The monomer–dimer gas on the edge-decorated diamond lattice with two types of bond

The infinite edge-decorated diamond lattice has sites A to F in each cell (r₁,r₂,r₃). With a bare letter meaning cell 0, the bonds of type 1 are the translates of A–B, B–C, B–D and B–E(−1,0,0); those of type 2 are the translates of A–F(0,0,−1), C–F(0,−1,0), D–F and E–F. Dimers cover bonds, no two sharing a site, with activity z on type 1 and 2z on type 2, where z = 1. Bound the pressure p = lim (ln Z)/N per site.

Bounds are rounded outwards (lower ones down, upper ones up), and the gaps between them come from the printed numbers.

By Heilmann–Lieb the matching polynomial's roots are real, with squares x ≤ 4×6 = 24, as a path continues along bonds of total weight at most 6. So p is the mean of g(x) = ½ ln(1 + x), whose derivatives alternate in sign. By Godsil, ⟨xᵏ⟩ counts closed walks of length 2k on the tree of self-avoiding paths, each outward step weighted by its activity over z.

From A, C, D or E, the paths of 1, 2, … steps weigh 3, 15, 18, 72, 108, and the closed walks of 2, 4, … steps 3, 3² + 3 + 2×6 = 24, 3³ + 2×3×15 + 3² + 2×6² + 18 = 216, then 2040 and 19728.
From B, the paths of 1, 2, … steps weigh 4, 8, 48, 48, 144, and the closed walks of 2, 4, … steps 4, 4² + 4×2 = 24, 4³ + 2×4×8 + 4×2² + 48 = 192, then 1776 and 17472.
From F, the paths of 1, 2, … steps weigh 8, 8, 24, 48, 288, and the closed walks of 2, 4, … steps 8, 8² + 4×2×1 = 72, 8³ + 2×8×8 + 4×2×1² + 24 = 672, then 6384 and 61440.
With four rings of 12 bonds per cell, of total weight 256, the mean first departs from that on the tree of all non-reversing paths at k = 12: 279935943680 − 24×256/6 = 279935942656.

For k = 0, 1, …, the moments mₖ = ⟨xᵏ⟩ begin 1, 4, 32, 288, 2720, 26304, 258176, 2562816. The means of (24 − x)xᵏ begin 20, 64, 480, 4192, 38976, 373120.

A Gauss, Radau or Lobatto rule replaces the spectrum by a few weighted nodes with the same moments up to order K, fixing none, one or both ends of x's range as nodes. The others are the roots of a polynomial that is orthogonal under the weight which vanishes at those ends. The rule integrates a Hermite interpolant of g, whose remainder has one sign, so rules with a node at 0 give lower bounds and the others upper bounds.
K = 1: Lobatto gives (5/6) g(0) + (1/6) g(24), so p ≥ 0.268.
   Gauss gives g(4), so p ≤ 0.805.
K = 2: Radau gives (1/2) g(0) + (1/2) g(8), so p ≥ 0.549.
   Radau gives (25/26) g(16/5) + (1/26) g(24) ≈ 0.690 + 0.062, so p ≤ 0.752.
K = 3: Lobatto gives (43/90) g(0) + (256/495) g(15/2) + (1/198) g(24) ≈ 0 + 0.553 + 0.008, so p ≥ 0.561.
   Gauss, from the roots of x² − 10x + 8, gives 0.6213 g(5 − √17) + 0.3787 g(5 + √17) ≈ 0.196 + 0.438, so p ≤ 0.634.
K = 4: Radau, from the roots of x² − 13x + 32, gives (3/8) g(0) + 0.3223 g((13 − √41)/2) + 0.3027 g((13 + √41)/2) ≈ 0 + 0.2350 + 0.3588, so p ≥ 0.593.
   Radau, from the roots of 43x² − 415x + 296, gives 0.6034 g(0.7756) + 0.3958 g(8.876) + (3/3776) g(24) ≈ 0.1732 + 0.4532 + 0.0013, so p ≤ 0.628.
K = 5: Lobatto, from the roots of 37x² − 471x + 1109, gives 0.3680 g(0) + 0.3196 g(3.119) + 0.3123 g(9.611) + (5/66702) g(24) ≈ 0 + 0.226 + 0.369 + 0.0001, so p ≥ 0.595.
   Gauss, from the roots of 3x³ − 44x² + 146x − 40, gives 0.4707 g(0.3007) + 0.25417 g(4.4908) + 0.2751 g(9.875) ≈ 0.0619 + 0.2164 + 0.3283, so p ≤ 0.607.
K = 6: Radau, from the roots of 5x³ − 102x² + 616x − 984, gives (43/123) g(0) + 0.286551 g(2.517) + 0.172383 g(7.614) + 0.191473 g(10.269) ≈ 0 + 0.18018 + 0.18560 + 0.23188, so p ≥ 0.5976.
   Radau, from the roots of 2449x³ − 34686x² + 107288x − 24168, gives 0.4512 g(0.2442) + 0.2620 g(4.127) + 0.2868 g(9.793) + 2.094×10⁻⁵ g(24) ≈ 0.0493 + 0.2141 + 0.3411 + 3×10⁻⁵, so p ≤ 0.6046.

Gaps are relative to the last row's midpoint, p ≈ 0.599, and some odd K are skipped.
K | p ≥ | p ≤ | gap/p
6 | 0.5976 | 0.6046 | 1.2%
7 | 0.5978 | 0.5997 | 0.32%
8 | 0.5984 | 0.5995 | 0.18%
10 | 0.59852 | 0.59873 | 0.035%
12 | 0.598547 | 0.598575 | 0.0047%
13 | 0.5985477 | 0.5985563 | 0.0014%
These rules and 13 exact moments took 0.4 s. The Mayer series begins 2 − 8 + 48 − 340 ≈ −298.0, with growing terms. At K = 8, knowing only x ≤ 48 gives p ≤ 0.5996, and having no ceiling p ≤ 0.5997, which multiply the gap by 1.1 and 1.2.

The covered share of the sites is ρ = ⟨zx/(1 + zx)⟩. Its derivatives in x alternate too, and the rules without the top node are Padé approximants. These are the first few.
ρ ≤ 4z/(1 + 4z) = 0.8000
ρ ≥ 4z/(1 + 8z) ≥ 0.4444
ρ ≤ (4z + 8z²)/(1 + 10z + 8z²) ≤ 0.6316
ρ ≥ (4z + 20z²)/(1 + 13z + 32z²) ≥ 0.5217
ρ ≤ (12z + 80z² + 40z³)/(3 + 44z + 146z² + 40z³) ≤ 0.5666
K = 13 gives 0.535176 ≤ ρ ≤ 0.535242. The Bethe approximation, which ignores rings, gives p ≈ 0.5985496, and that is not excluded by the bounds.